Lattice gas on the star lattice, with a hard core, V₅ and V₆

The infinite star lattice has sites (0,−5), (−5,0), (5,0), (3,1), (1,3), (0,5), repeated with periods (4,4) and (−4,8), with metric R² = x² + xy + y². Each site has an occupation n = 0 or 1, and H = Σ V nᵢnⱼ, counting each pair once, with couplings labelled by symmetry class. No two particles may form a pair of class 1, 2, 3 or 4.

class | R² | example | pairs per site
1 | 3 | (5,0) to (3,1) | 1
2 | 4 | (3,1) to (1,3) | 1/2
3 | 13 | (5,0) to (1,3) | 2
4 | 25 | (5,0) to (0,5) | 1
5 | 27 | (7,0) to (1,3) | 1
6 | 28 | (5,0) to (−1,4) | 1

Bound the least energy per site E₀ at each density θ from 0 to close packing, for (V₅, V₆) = (10, −7), (−1, 1) and (5, 3).

With spatial averages θ = ⟨n⟩ and P = ⟨nᵢnⱼ⟩, the energy per site is E = V₅P₅ + V₆P₆. An inequality that holds in every state of a small cluster can be averaged over all the cluster's symmetry images. That makes it a linear constraint on these moments in any configuration, periodic or not. Below, a, b, c, … are the values on a cluster's sites, in order, and brackets give the classes of their pairs. Coexisting domains of two structures attain the chord between their points (θ, E). Kanamori's method proves a chord to be E₀ by writing E minus the chord as a sum of nonnegative terms.

For (10, −7), E = 10P₅ − 7P₆. A search of periodic cells suggests these structures, with moments (θ, P₅, P₆):
I: the empty lattice; (0, 0, 0); E = 0
II: particles only where x − y ≡ 2 mod 8 (12-site cell); (1/6, 0, 1/6); E = −7/6
III: particles only where 8x + y ≡ 1, 11 mod 18 (18-site cell); (2/9, 1/9, 1/6); E = −1/18

On the pair a (5,0), b (−1,4) [in class 6], L₁ = ⟨a(1−b)⟩ = θ − P₆ ≥ 0.
Chord I–II is exact, as E + 7θ = 7L₁ + 10P₅ ≥ 0.
On the 6-site cluster a (4,−3), b (4,−1), c (5,0), d (7,0), e (3,1), f (1,3) [ab, ac, ae, bc, bd, be, bf, cd, ce, cf, de, ef excluded; ad, af, df in class 5], the integer N = a+b+c+d+e+f has ⟨N⟩ = 6θ and ⟨N²⟩ = 6θ + 6P₅, so (N−1)(N−2) ≥ 0 gives L₂ = 1 − 6θ + 3P₅ ≥ 0.
On a (4,−3), b (4,−1), c (5,0), d (−4,1), e (3,1), f (−4,3), g (1,3), k (−3,4), l (−1,4), m (−5,5), o (0,5), add these lines, whose means follow the arrows:
  2o + a + d + g + l − (c + m) − 2(e + k) → 0
  2ek − (ag + dl) → 0, in class 5
  −2(cl + gm) − 4(bo + fo) → −12P₆
  ck + em − (ao + do) → 0, in a further class 8, with R² = 48
  4bf − 4ad → 0, in a further class 8′, with R² = 48
Over 46 allowed states the least sum is −2, so L₃ = 1 − 6P₆ ≥ 0.
Chord II–III is exact, as E − (20θ − 9/2) = (10/3)L₂ + (7/6)L₃ ≥ 0.
On a (4,−1), b (5,0), c (3,1), d (1,3), e (−1,4), f (0,5) [ab, ac, ad, ae, bc, bd, bf, cd, ce, cf, de, df, ef excluded; af, be in 6], N = a+b+c+d+e+f has ⟨N⟩ = 6θ and ⟨N²⟩ = 6θ + 4P₆, so (N−1)(N−2) ≥ 0 gives L₄ = 1 − 6θ + 2P₆ ≥ 0.
Also 2/9 − θ = (1/18)L₃ + (1/6)L₄, so III is close-packed.

So at chemical potential μ the ground state has θ = 1/6 for −7 < μ < 20. A linear program at fixed θ also bounds E₀, starting from the range that the one-site moment leaves each term alone (Fréchet's inequalities). The table gives its bound at the θ of II and III as larger clusters are admitted, and the worst gap there, relative to |E| = 7/6 of II.

θ | 1/6 | 2/9 | gap
each term alone (Fréchet) | −7/6 | −14/9 | 129%
plus L on ≤ 6 sites | −7/6 | −4/9 | 33%
plus L on ≤ 11 sites | −7/6 | −1/18 | 0

For (−1, 1), E = −P₅ + P₆. The candidates are:
I: θ = 0, E = 0
IV: particles only at (3,1), (−3,4), (0,7), with periods (12,0), (0,12) (18-site cell); (1/6, 1/6, 0); E = −1/6
V: particles only at (0,−5), (4,−3), (−8,−1), (7,0), (−4,1), (1,3), (9,4), (−1,9), with periods (16,−8), (4,16) (36-site cell); (2/9, 1/6, 1/6); E = 0

On (7,0), (1,3) [in class 5], L₅ = ⟨b(1−a)⟩ = θ − P₅ ≥ 0.
Chord I–IV is exact, as E + θ = L₅ + P₆ ≥ 0.
On a (1,−4), b (3,−4), c (−1,−3), d (4,−3), e (−3,−1), f (4,−1), g (−4,1), k (3,1), l (−4,3), m (1,3), o (−3,4), p (−1,4), add:
  −(af + be + cl + dm + gp + ko) → −6P₅
Over 65 allowed states the least sum is −1, so L₆ = 1 − 6P₅ ≥ 0.
Chord IV–V is exact, as E − (3θ − 2/3) = (1/2)L₄ + (1/6)L₆ ≥ 0.
So θ = 1/6 for −1 < μ < 3.

For (5, 3), E = 5P₅ + 3P₆. The candidates are:
I: θ = 0, E = 0
VI: particles only where x + 2y ≡ 4 mod 6 (6-site cell); (1/6, 0, 0); E = 0
III: θ = 2/9, E = 19/18

Chord I–VI is exact, as E = 5P₅ + 3P₆ ≥ 0.
Chord VI–III is exact, as E − (19θ − 19/6) = (5/3)L₂ + (3/2)L₄ ≥ 0.
So θ = 1/6 for 0 < μ < 19. At θ = 2/9 the linear program's bound, with Fréchet's inequalities always kept, drops from 19/18 to 1/2 without L₂ and 5/9 without L₄. No other single L matters there.

The searches whose results were kept took 0.2 s, with candidate clusters and inequalities already listed.